Cutting planes from counting electrons and coupling spins: 7 electrons in 7 orbitals of VO(CN)⁺

VO(CN)⁺, bent to 120°. It lies in the xy plane. Bond lengths in Å: C–N 1.17. We keep 7 electrons in 7 localized ROHF/def2-SVP orbitals of the doublet, and freeze the other 36. Filled in the mean field: 1 = sp(N), 2 = π(C–N), 3 = πz(C–N). Half filled: 4 = d(V). Empty: 5 = d′(V), 6 = πz*(C–N), 7 = π*(C–N).

H = Σ h_pq E_pq + ½ Σ (pq|rs)(E_pq E_rs − δ_qr E_ps), where E_pq = a_p†a_q + b_p†b_q, and a and b annihilate up and down electrons. Our bounds are for this finite model, defined by these rounded integrals, with h_pq = h_qp, (pq|rs) = (qp|rs) = (rs|pq) and all others zero. Repulsion integrals under 3 were replaced by their mean field. All energies are in millihartree.
h11 = −3496, h22 = −3179, h33 = −3141, h44 = −2102, h55 = −2092, h66 = −2932, h77 = −2906, h12 = −1, h14 = −11, h24 = 53, h27 = 330, h35 = −134, h36 = 336, h47 = −51, h56 = 75
(11|11) = 774, (11|22) = 465, (11|33) = 449, (11|44) = 153, (11|55) = 157, (11|66) = 524, (11|77) = 511, (22|22) = 506, (22|33) = 459, (22|44) = 212, (22|55) = 215, (22|66) = 483, (22|77) = 519, (33|33) = 491, (33|44) = 221, (33|55) = 225, (33|66) = 512, (33|77) = 474, (44|44) = 769, (44|55) = 688, (44|66) = 213, (44|77) = 216, (55|55) = 677, (55|66) = 218, (55|77) = 220, (66|66) = 565, (66|77) = 517, (77|77) = 560
(12|12) = 36, (13|13) = 33, (16|16) = 62, (17|17) = 59, (23|23) = 20, (24|24) = 3, (26|26) = 15, (27|27) = 153, (35|35) = 14, (36|36) = 150, (37|37) = 15, (45|45) = 16, (56|56) = 4, (67|67) = 22
(11|14) = 9, (11|24) = −21, (11|27) = −172, (11|35) = 43, (11|36) = −171, (11|47) = 16, (11|56) = −24, (22|14) = 3, (22|24) = −17, (22|27) = −31, (22|35) = 36, (22|36) = −28, (22|47) = 8, (22|56) = −3, (33|14) = 3, (33|24) = −13, (33|27) = −19, (33|35) = 39, (33|36) = −21, (33|47) = 6, (44|14) = −9, (44|24) = 29, (44|27) = 40, (44|35) = −57, (44|36) = 41, (44|47) = −19, (44|56) = 17, (55|14) = −8, (55|24) = 25, (55|27) = 40, (55|35) = −56, (55|36) = 41, (55|47) = −16, (55|56) = 17, (66|14) = 4, (66|24) = −15, (66|27) = −38, (66|35) = 44, (66|36) = −44, (66|47) = 9, (66|56) = −4, (77|14) = 3, (77|24) = −17, (77|27) = −32, (77|35) = 38, (77|36) = −30, (77|47) = 9
(12|14) = −3, (12|17) = −44, (13|15) = 5, (13|16) = −43, (14|17) = 3, (14|27) = −3, (14|36) = −3, (15|16) = −6, (23|25) = 3, (23|67) = 18, (24|27) = 7, (24|35) = −5, (24|36) = 7, (25|67) = 3, (26|37) = 15, (26|67) = −3, (27|35) = −9, (27|36) = 122, (27|47) = −9, (27|56) = 18, (35|36) = −9, (35|47) = 3, (36|47) = −7, (36|56) = 22

How far can a lower bound on the energy E of the lowest doublet be raised by linear inequalities that can be derived by hand, with no new matrix conditions? The variational 2-RDM (two-electron reduced density matrix) lower bound, or bootstrap, is a semidefinite program. Its unknowns are the one- and two-body moments (expectation values), and it minimizes ⟨H⟩ under conditions that the true state meets. The moments that it finds, the minimizer, need not be those of any state. They can be taken real, and averaged over spin rotations and the changes of orbitals' signs that leave H unchanged. For an open shell, averaging over rotations makes the program smaller but the bound weaker. We start with the sum rules ⟨N⟩ = 7, ⟨E_pq N⟩ = 7⟨E_pq⟩ and ⟨S²⟩ = ¾, and with ⟨O†O⟩ ≥ 0 for every O that removes two electrons (the P condition), adds two (Q) or moves one (G). At each step we try several further conditions, and keep the cheapest that gains at least three quarters as much as the best.

For orbital 1, say, n1 = E11, m1 = 2 − n1, q1 = n1 − 1, S1 is its spin, and z1, s1 and d1 project on zero, single and double occupation. A configuration lists the number of electrons in each orbital. The upper bound comes from a truncated configuration-interaction (CI) trial state, here CI in the configurations 2221000, 2111011, 2021002, 2201020, 0221020, 0221002, 2001022 and 2201110, at −13562.763. Its main configurations, with their weights rounded down, are 2221000 93.5%, 2111011 2.2%, 2021002 1.8%, 2201020 1.7%, 0221020 0.19%, 2001022 0.17%. We build several such states with the help of full CI, which is affordable here, and pick one with a small error. Full CI also guides the search, by showing how much is left to gain. Numbers are computed in floating point unless they are called proved. Proved bounds are rounded outwards. Unproved energies and gains can be off by 1 in their last digit, as we round them so that they add up. Working uses the printed numbers, an expectation value given without working uses the unrounded moments, and a 0 may be a small number rounded.

Step 1. P, Q and G give −13588.674, which leaves a gap of 25.911. We show a few of the moments, rounded, in units of 10⁻³. We mostly pick ones that differ a lot from the trial state's, or that a test below depends on.
moment | meaning | trial state | minimizer
n5 | electrons in d′(V) | 1 | 375
s4 | d(V) singly occupied | 1000 | 794
m1n7 | holes in sp(N) times electrons in π*(C–N) | 6 | 47
m2n7 | holes in π(C–N) times electrons in π*(C–N) | 103 | 147
q4n5 | excess electrons in d(V) times electrons in d′(V) | 0 | −268
S3·S7 | spin correlation of πz(C–N) and π*(C–N) | 5 | 12
E53 | an electron from πz(C–N) to d′(V) | 0 | −23
Against the trial state, the minimizer changes the terms of H that move no electrons by +31.61. Among the others, it saves most on moving an electron from πz(C–N) to d′(V) (−12.98), then a pair from sp(N) to π*(C–N) (−6.79), then a pair from sp(N) to πz*(C–N) (−6.78).

To find the numbered tests, we scan thousands of simple inequalities at the minimizer, and pick a few that it breaks, favouring short ones with a large estimated gain.

(1) An odd number of electrons in sp(N) and π*(C–N) leaves a net spin. With Y = m1 + 2 m2 − n7 − 1 and T = S1 − S7, Y + 2Tz is odd, so its square is at least 1, and averaging over rotations gives 3Y² + 4T² ≥ 3.
⟨Y²⟩ = ⟨1 − m1 + 3 n7 + 2 z1 + 8 z2 + 2 d7 + 4 m1m2 − 2 m1n7 − 4 m2n7⟩ = 1000 − 51 + 3(83) + 2(22) + 8(25) + 2(35) + 4(9) − 2(47) − 4(147) = 866
⟨T²⟩ = ⟨¾ s1 + ¾ s7 − 2 S1·S7⟩ = ¾(7) + ¾(13) − 2(1) = 13
⟨3Y² + 4T² − 3⟩ = 3(866) + 4(13) − 3000 = −350, which is impossible. The trial state gives 0.

(2) X = q4 + n5, the electrons in d(V) and d′(V) less 1, takes integer values, so X² ≥ X.
⟨X⟩ = ⟨q4 + n5⟩ = −195 + 375 = 180
⟨X²⟩ = ⟨1 + n5 − s4 + 2 d5 + 2 q4n5⟩ = 1000 + 375 − 794 + 2(10) + 2(−268) = 65
⟨½X(X − 1)⟩ = ½(65) − ½(180) = −57.5, which is impossible. The trial state gives 0.

(3) The spin of πz(C–N) can couple to π*(C–N) only while that holds one electron, and S3·S7 is −¾ in a singlet and ¼ in a triplet. So S3·S7 ≤ ¼ s7.
⟨¼ s7 − S3·S7⟩ = ¼(13) − 12 = −8.75, which is impossible. The trial state gives 0.8.

A triangle inequality says that the probabilities of an occupation pattern on three spin orbitals and of its opposite have a nonnegative sum.
A condition's cost is its number of Lagrange multipliers: one for an equation or inequality, and r(r + 1)/2 for each spin block with r rows, which makes 3724 for P, Q and G. Its gain is the rise in the bound when we add it and solve again.
condition | cost | gain
(1) alone | 1 | 0.456
(2) alone | 1 | 9.430
(3) alone | 1 | 0.324
(2) for every choice of orbitals | 21 | 9.430
(3) for every choice of orbitals | 42 | 0.445
(1) for every choice of orbitals | 105 | 0.890
all triangle inequalities | 728 | 4.634
We keep (2) alone, and the gap falls to 16.481.

Step 2.
moment | meaning | trial state | minimizer
n5 | electrons in d′(V) | 1 | 179
s4 | d(V) singly occupied | 1000 | 891
m3n5 | holes in πz(C–N) times electrons in d′(V) | 1 | 119
S3·S5 | spin correlation of πz(C–N) and d′(V) | 0 | −55
E53 | an electron from πz(C–N) to d′(V) | 0 | −30

(4) While πz(C–N) holds one electron, the other orbitals have spin 0 or 1, to make ½ in all. Then S3·S = ½(S² + S3² − (S − S3)²) is ¾ or −¼. So S3·S ≥ −¼ s3.
⟨S3·S⟩ = ⟨¾ s3 + S1·S3 + S2·S3 + S3·S4 + S3·S5 + S3·S6 + S3·S7⟩ = ¾(51) + 0 + (−15) + 1 + (−55) + (−17) + 9 ≈ −39
⟨¼ s3 + S3·S⟩ = ¼(51) + (−39) = −26.25, which is impossible. The trial state gives 5.7. Mixing in 26.25/31.95 ≈ 82% of the trial state would repair it, so alone it can close at most that much of the gap.

(5) W = 2 S3·S5 + S3·S6 vanishes unless πz(C–N) has an unpaired electron. If only orbital 5 has one too, W ≥ −3/2, and if only 6 has, W ≥ −¾. If both have, W is ¾ in the quartet and −¾ ± ½√3 in the doublets. So, rounding down, W ≥ −(13/8) s3.
⟨(13/8) s3 + 2 S3·S5 + S3·S6⟩ = (13/8)(51) + 2(−55) + (−17) ≈ −44, which is impossible. The trial state gives 22.5. So alone it can close at most 44/66.5 ≈ 66% of the gap.

(6) An odd number of electrons in πz(C–N), d′(V) and πz*(C–N) leaves a net spin. With Y = m3 − n5 − n6 + 1 and T = S3 + S5 + S6, Y + 2Tz is odd, so 3Y² + 4T² ≥ 3.
⟨Y²⟩ = ⟨1 + 3 m3 − n5 − n6 + 2 z3 + 2 d5 + 2 d6 − 2 m3n5 − 2 m3n6 + 2 n5n6⟩ = 1000 + 3(106) − 179 − 83 + 2(28) + 2(12) + 2(29) − 2(119) − 2(135) + 2(66) = 818
⟨T²⟩ = ⟨¾ s3 + ¾ s5 + ¾ s6 + 2 S3·S5 + 2 S3·S6 + 2 S5·S6⟩ = ¾(51) + ¾(155) + ¾(24) + 2(−55) + 2(−17) + 2(13) = 54.5
⟨3Y² + 4T² − 3⟩ = 3(818) + 4(54.5) − 3000 = −328, which is impossible. The trial state gives 20.4.

condition | cost | gain
(4) alone | 1 | 0.450
(5) alone | 1 | 0.507
(6) alone | 1 | 0.693
(4) for every choice of orbitals | 7 | 0.523
(6) for every choice of orbitals | 35 | 1.131
(1) for every choice of orbitals | 105 | 0.000
(5) for every choice of orbitals | 210 | 1.160
all triangle inequalities | 728 | 1.430
The last addition has cut the gain of (1) for every choice of orbitals from 0.890 to 0.000. We keep (6) for every choice of orbitals, and the gap falls to 15.350.

Step 3. The unit is now 10⁻⁴.
moment | meaning | trial state | minimizer
d7 | π*(C–N) doubly occupied | 217 | 274
n5 | electrons in d′(V) | 7 | 1383
m1n6 | holes in sp(N) times electrons in πz*(C–N) | 76 | 427
S5·S6 | spin correlation of d′(V) and πz*(C–N) | −5 | 143
E53 | an electron from πz(C–N) to d′(V) | 0 | −259

(7) The spin of d′(V) can couple to πz*(C–N) only while that holds one electron. So S5·S6 ≤ ¼ s6.
⟨¼ s6 − S5·S6⟩ = ¼(270) − 143 = −75.5, which is impossible. The trial state gives 64. So alone it can close at most 75.5/139.5 ≈ 54% of the gap.

(8) An odd number of electrons in sp(N), πz(C–N) and πz*(C–N) leaves a net spin. With Y = m1 + m3 − n6 − 1 and T = S1 − S3 − S6, Y + 2Tz is odd, so 3Y² + 4T² ≥ 3.
⟨Y²⟩ = ⟨1 − m1 − m3 + 3 n6 + 2 z1 + 2 z3 + 2 d6 + 2 m1m3 − 2 m1n6 − 2 m3n6⟩ = 10000 − 285 − 1028 + 3(845) + 2(126) + 2(258) + 2(287) + 2(264) − 2(427) − 2(1326) = 9586
⟨T²⟩ = ⟨¾ s1 + ¾ s3 + ¾ s6 − 2 S1·S3 − 2 S1·S6 + 2 S3·S6⟩ = ¾(33) + ¾(511) + ¾(270) − 2(12) − 2(11) + 2(−173) = 218.5
⟨3Y² + 4T² − 3⟩ = 3(9586) + 4(218.5) − 30000 = −368, which is impossible. The trial state gives 204. So alone it can close at most 368/572 ≈ 64% of the gap.

(9) The spin of π*(C–N) can't pair fully with π(C–N) and πz*(C–N) at once. They have spin j ≤ 1, and its product with a spin ½ is at least −(j + 1)/2. So S7·(S2 + S6) ≥ −s7.
⟨s7 + S2·S7 + S6·S7⟩ = 241 + (−179) + (−132) = −70, which is impossible. The trial state gives 7.5.

condition | cost | gain
(7) alone | 1 | 0.108
(8) alone | 1 | 0.080
(9) alone | 1 | 0.268
(7) for every choice of orbitals | 42 | 0.355
(8) for every choice of orbitals | 105 | 0.248
(9) for every choice of orbitals | 105 | 0.423
(5) for every choice of orbitals | 210 | 0.472
all triangle inequalities | 728 | 0.299
We keep (7) for every choice of orbitals, and the gap falls to 14.995.

Step 4. The unit is now 10⁻³.
moment | meaning | trial state | minimizer
d7 | π*(C–N) doubly occupied | 22 | 27
n5 | electrons in d′(V) | 1 | 144
s4 | d(V) singly occupied | 1000 | 915
S2·S4 | spin correlation of π(C–N) and d(V) | 0 | −28
E53 | an electron from πz(C–N) to d′(V) | 0 | −31
Against the trial state, the minimizer changes the terms of H that move no electrons by +34.88. Among the others, it saves most on moving an electron from πz(C–N) to d′(V) (−12.88), then two electrons from π(C–N) and πz(C–N) to πz*(C–N) and π*(C–N) (−11.69), then an electron from π(C–N) to d(V) (−4.19).

(10) W = 2 S2·S7 + S6·S7 vanishes unless π*(C–N) has an unpaired electron. If only orbital 2 has one too, W ≥ −3/2, and if only 6 has, W ≥ −¾. If both have, W is ¾ in the quartet and −¾ ± ½√3 in the doublets. So, rounding down, W ≥ −(13/8) s7.
⟨(13/8) s7 + 2 S2·S7 + S6·S7⟩ = (13/8)(24) + 2(−18) + (−10) = −7, which is impossible. The trial state gives 0.5.

(11) An odd number of electrons in π(C–N), d(V) and π*(C–N) leaves a net spin. With Y = m2 + q4 − n7 and T = S2 + S4 + S7, Y + 2Tz is odd, so 3Y² + 4T² ≥ 3.
⟨Y²⟩ = ⟨1 + m2 + n7 + 2 z2 − s4 + 2 d7 + 2 m2q4 − 2 m2n7 − 2 q4n7⟩ = 1000 + 94 + 78 + 2(23) − 915 + 2(27) + 2(−25) − 2(128) − 2(−15) = 81
⟨T²⟩ = ⟨¾ s2 + ¾ s4 + ¾ s7 + 2 S2·S4 + 2 S2·S7 + 2 S4·S7⟩ = ¾(47) + ¾(915) + ¾(24) + 2(−28) + 2(−18) + 2(6) = 659.5
⟨3Y² + 4T² − 3⟩ = 3(81) + 4(659.5) − 3000 = −119, which is impossible. The trial state gives 39. So alone it can close at most 119/158 ≈ 75% of the gap.

condition | cost | gain
(10) alone | 1 | 0.165
(11) alone | 1 | 0.092
(10) and (11) | 2 | 0.224
(11) for every choice of orbitals | 105 | 0.146
(9) for every choice of orbitals | 105 | 0.212
(10) for every choice of orbitals | 210 | 0.262
(5) for every choice of orbitals | 210 | 0.262
all triangle inequalities | 728 | 0.391
We keep all triangle inequalities, and the gap falls to 14.604.

In one more step we solve with 4 conditions, but the one that we would keep narrows the gap by under 1%. We stop without it.

Erdahl's T1 condition is ⟨O†O + OO†⟩ ≥ 0 for any sum O of products of three annihilators. The three-body terms cancel. T2 is like T1, but for products of a creator followed by two annihilators. T2′ extends T2 by letting each of its two squares add its own single annihilators, on any of the same orbitals, to O.
These four additions cost 806, and close 44% of the gap. Leaving out each addition in turn would lose 5.733, 0.000, 0.447 and 0.391. So (6) for every choice of orbitals could now be dropped. For comparison, P, Q and G would leave 12.459 with all of T1 at a cost of 6958, or 9.914 with all of T2′ at a cost of 74781. On top of all of T2′, our inequalities would still gain 6.080, so it doesn't imply them all.

For the member of the multiplet with Sz = S, which S₊ annihilates, instead of the average over rotations, P, Q and G alone would cost 10675 and leave an energy gap of 22.066.

For the conditions that we kept, the Lagrange multipliers write H as a constant plus terms with nonnegative expectation values (a sum-of-squares certificate, too long to print). Rounding them and the trial state, checking in exact arithmetic and rounding the result outwards proves −13577.368 ≤ E ≤ −13562.763.
Evaluating the certificate in the trial state shows where the remaining gap is, rounded so as to add up: 2.275 in P, 2.581 in Q, 8.816 in G, 0.095 in (6) for every choice of orbitals, 0.348 in (7) for every choice of orbitals and 0.489 in all triangle inequalities. The other condition has under 0.001. Full CI gives −13565.485, so 2.722 of the gap is the trial state's own error.